Building Bazley's bound for ¹A′, ³A′ and ³A″ in He₂H³⁺ (isosceles triangle with apex angle 90°, R = 1.25 bohr)

Two electrons move in the continuum around fixed nuclei: He(1) and H are each a distance R from He(2), at an angle of 90°, where R = 1.25. In atomic units Ĥ = h₁ + h₂ + 1/r₁₂, with h = −∇²/2 − 2/r_He(1) − 2/r_He(2) − 1/r_H. Energies omit the nuclear repulsion, 2/1.25 + 4/1.25 + 2/1.768 ≈ 5.931. The point group is Cs, with He(1) at (0.79, 0, 0), He(2) at (−0.40, −0.40, 0) and H at (−0.79, 0.79, 0). In each of the sectors ¹A′ (totally symmetric), ³A′ and ³A″ (transforming like z), the levels are E₀ ≤ E₁ ≤ …, with each multiplet counted once. Which configurations carry the lower bound on E₀?

Bounds are rounded outwards (lower ones down, upper ones up). Gaps and percentages come from the printed numbers.

The states of h below −0.57 are counted by the eigenvalues above 1 of its Birman–Schwinger kernel. Expanding that in 1950 Sturmians, with a bound on the rest, shows that eigenvalue number 31 is at most 0.968, so there are only 30: 20×a′ + 10×a″. Gaussian orbitals |i⟩ approximate those, and 5×a′ + 3×a″ more, marked °, allow for correlation. Bounds on their residuals prove h ≥ Σ eᵢ|i⟩⟨i| − 0.57(1 − P), where P projects on all 38. These are the main ones used below, with their radius about the centre of charge, their mean inverse distance from each kind of centre (which shows where they sit) and their e:

orbital | √⟨r²⟩ | ⟨1/r_He(1)⟩ | ⟨1/r_He(2)⟩ | ⟨1/r_H⟩ | e
1a′ | 0.881 | 1.36 | 1.64 | 0.78 | −4.707
2a′ | 1.13 | 1.62 | 1.30 | 0.70 | −3.443
3a′ | 1.44 | 0.67 | 0.90 | 1.22 | −2.579
1a″ | 1.57 | 0.72 | 0.77 | 0.61 | −2.200
4a′ | 2.1 | 0.59 | 0.69 | 0.52 | −1.837
6a′ | 2.1 | 0.62 | 0.63 | 0.57 | −1.495
7a′ | 2.7 | 0.56 | 0.51 | 0.40 | −1.358
2a″ | 2.3 | 0.54 | 0.52 | 0.49 | −1.355
4a″ | 3.4 | 0.39 | 0.41 | 0.35 | −1.103
10a′ | 4.1 | 0.33 | 0.37 | 0.31 | −0.963
16a′ | 4.9 | 0.30 | 0.29 | 0.25 | −0.759
10a″ | 5.8 | 0.24 | 0.25 | 0.22 | −0.658
20a′ | 6.7 | 0.21 | 0.23 | 0.20 | −0.592
22a′° | 2.5 | 0.97 | 0.98 | 0.73 | −0.365
24a′° | 2.6 | 1.31 | 1.05 | 0.52 | −0.211
13a″° | 2.9 | 0.75 | 0.87 | 0.54 | −0.139
25a′° | 2.9 | 0.75 | 1.43 | 0.59 | 0.012

Without repulsion a configuration has its bare energy, the sum of its e. A state with an electron outside P is only known to lie above −4.707 − 0.57 = −5.277, a ceiling on every bound from these orbitals. Bazley's projection restores part of the repulsion: by Cauchy–Schwarz, 1/r₁₂ is at least the operator that is (Q r₁₂ Q)⁻¹ on a set Q of configurations and 0 elsewhere, so that replacement lowers every level. A bound is set either by an eigenvalue of the matrix inside Q or by something left outside. Q starts from the lowest configuration. Each later step adds the lowest one outside if that holds the bound down, and otherwise the one that gains most at that step. The first few give a certificate: with their bare energies D on a diagonal and a rounded matrix M ≥ Q r₁₂ Q, completing squares in D + M⁻¹ − x leaves as many negative ones as there are eigenvalues below x. That is done with the exact M⁻¹ and shown rounded, without terms under 0.0005, and rounding M and x can leave it a little below the table's row for the same configurations. The conclusions use each table's last row, and not these short certificates.

¹A′ has 25·26/2 (a′⊗a′) + 13·14/2 (a″⊗a″) = 416 configurations. From above, 256 correlated Gaussians give −8.3324, which leaves 1.0816 to recover from bare (1a′)².

added to Q | its bare energy | bound set by | E₀ ≥ | recovered
(1a′)² | −4.707 − 4.707 = −9.414 | Q's matrix | −8.516 | 83.0%
(2a′)² | −3.443 − 3.443 = −6.886 | Q's matrix | −8.484 | 86.0%
1a′ 4a′ | −4.707 − 1.837 = −6.544 | Q's matrix | −8.463 | 87.9%
1a′ 25a′° | −4.707 + 0.012 = −4.695 | Q's matrix | −8.455 | 88.7%
1a′ 10a′ | −4.707 − 0.963 = −5.670 | Q's matrix | −8.447 | 89.4%
1a′ 20a′ | −4.707 − 0.592 = −5.299 | Q's matrix | −8.439 | 90.1%
(3a′)² | −2.579 − 2.579 = −5.158 | Q's matrix | −8.435 | 90.5%
all 416 |  | Q's matrix | −8.385 | 95.1%

For the first three, with x = −8.465:

rows of M | rows of M⁻¹, to four decimals | diagonal of D + M⁻¹ − x
1.114  −0.274  −0.266 | 0.9688  0.1799  0.1126 | 0.0198
−0.274  1.393  0.132 | 0.1799  0.7556  −0.0250 | 2.3346
−0.266  0.132  2.078 | 0.1126  −0.0250  0.4972 | 2.4182

The quadratic form is about 2.418(v₃ + 0.047v₁ − 0.010v₂)² + 2.334(v₂ + 0.078v₁)² + 0.0005v₁². Outside Q nothing is below 1a′ 2a′ at −8.150, so E₀ ≥ −8.465, against the table's −8.463.

³A′ has 25·24/2 (a′⊗a′) + 13·12/2 (a″⊗a″) = 378 configurations. From above, 256 correlated Gaussians give −7.4388, which leaves 0.7112 to recover from bare 1a′ 2a′.

added to Q | its bare energy | bound set by | E₀ ≥ | recovered
1a′ 2a′ | −4.707 − 3.443 = −8.150 | Q's matrix | −7.510 | 90.0%
2a′ 4a′ | −3.443 − 1.837 = −5.280 | Q's matrix | −7.500 | 91.4%
2a′ 6a′ | −3.443 − 1.495 = −4.938 | Q's matrix | −7.496 | 92.0%
1a′ 7a′ | −4.707 − 1.358 = −6.065 | Q's matrix | −7.493 | 92.4%
1a′ 24a′° | −4.707 − 0.211 = −4.918 | Q's matrix | −7.489 | 92.9%
2a′ 22a′° | −3.443 − 0.365 = −3.808 | Q's matrix | −7.486 | 93.4%
1a′ 16a′ | −4.707 − 0.759 = −5.466 | Q's matrix | −7.483 | 93.8%
all 378 |  | Q's matrix | −7.453 | 98.0%

For the first three, with x = −7.497:

rows of M | rows of M⁻¹, to four decimals | diagonal of D + M⁻¹ − x
1.563  −0.259  −0.170 | 0.6567  0.0724  0.0451 | 0.0037
−0.259  2.279  0.114 | 0.0724  0.4479  −0.0169 | 2.6649
−0.170  0.114  2.290 | 0.0451  −0.0169  0.4409 | 2.9999

The quadratic form is about 3.000(v₃ + 0.015v₁ − 0.006v₂)² + 2.665(v₂ + 0.027v₁)² + 0.0010v₁². Outside Q nothing is below 1a′ 3a′ at −7.286, so E₀ ≥ −7.497, against the table's −7.496.

³A″ has 25·13 (a′⊗a″) = 325 configurations. From above, 256 correlated Gaussians give −6.2765, which leaves 0.6305 to recover from bare 1a′ 1a″.

added to Q | its bare energy | bound set by | E₀ ≥ | recovered
1a′ 1a″ | −4.707 − 2.200 = −6.907 | Q's matrix | −6.340 | 89.9%
1a′ 4a″ | −4.707 − 1.103 = −5.810 | Q's matrix | −6.330 | 91.5%
1a″ 4a′ | −2.200 − 1.837 = −4.037 | Q's matrix | −6.323 | 92.6%
1a′ 13a″° | −4.707 − 0.139 = −4.846 | Q's matrix | −6.319 | 93.3%
1a′ 10a″ | −4.707 − 0.658 = −5.365 | Q's matrix | −6.314 | 94.1%
2a′ 2a″ | −3.443 − 1.355 = −4.798 | Q's matrix | −6.311 | 94.5%
1a″ 25a′° | −2.200 + 0.012 = −2.188 | Q's matrix | −6.310 | 94.7%
all 325 |  | Q's matrix | −6.288 | 98.2%

For the first three, with x = −6.324:

rows of M | rows of M⁻¹, to four decimals | diagonal of D + M⁻¹ − x
1.762  −0.393  −0.248 | 0.5908  0.0698  0.0544 | 0.0078
−0.393  3.271  0.070 | 0.0698  0.3141  −0.0018 | 0.8281
−0.248  0.070  2.603 | 0.0544  −0.0018  0.3894 | 2.6764

The quadratic form is about 2.676(v₃ + 0.020v₁ − 0.001v₂)² + 0.828(v₂ + 0.084v₁)² + 0.0008v₁². Outside Q nothing is below 1a′ 2a″ at −6.062, so E₀ ≥ −6.324, against the table's −6.323.

Taking out of the full Q every configuration with an orbital of one symmetry lowers the bounds by:

orbitals | ¹A′ | ³A′ | ³A″
a′ | 1.029 (to bare (1a′)²) | 0.697 (to bare 1a′ 2a′) | 0.619 (to bare 1a′ 1a″)
a″ | 0.013 | 0.002 | 0.619 (to bare 1a′ 1a″)

The full bounds took 21 s. In the vector that attains each (uncertified), the slack comes from the projected repulsion and from replacing h by e. Those two parts reach from the unrounded bound up to that vector's own true energy, and so need not add up to the gap to the Gaussians' upper bound. That gap is also given relative to the ionization energy (the ion's ground energy, from a separate trial function, less this level's upper bound: −4.706 + 8.332 = 3.626 for ¹A′, −4.706 + 7.438 = 2.732 for ³A′, −4.706 + 6.276 = 1.570 for ³A″).

sector | leading weights | true − projected repulsion | ⟨h₁ + h₂⟩ − bare | gap
¹A′ | (1a′)² 0.979, (2a′)² 0.0096, 1a′ 4a′ 0.0050 | 1.0264 − 0.9694 = 0.0570 | 0.0045 | 0.0526 (1.5%)
³A′ | 1a′ 2a′ 0.994, 2a′ 4a′ 0.0012, 1a′ 7a′ 0.0010 | 0.6911 − 0.6811 = 0.0100 | 0.0051 | 0.0142 (0.52%)
³A″ | 1a′ 1a″ 0.980, 1a′ 4a″ 0.013 | 0.6008 − 0.5914 = 0.0094 | 0.0034 | 0.0115 (0.73%)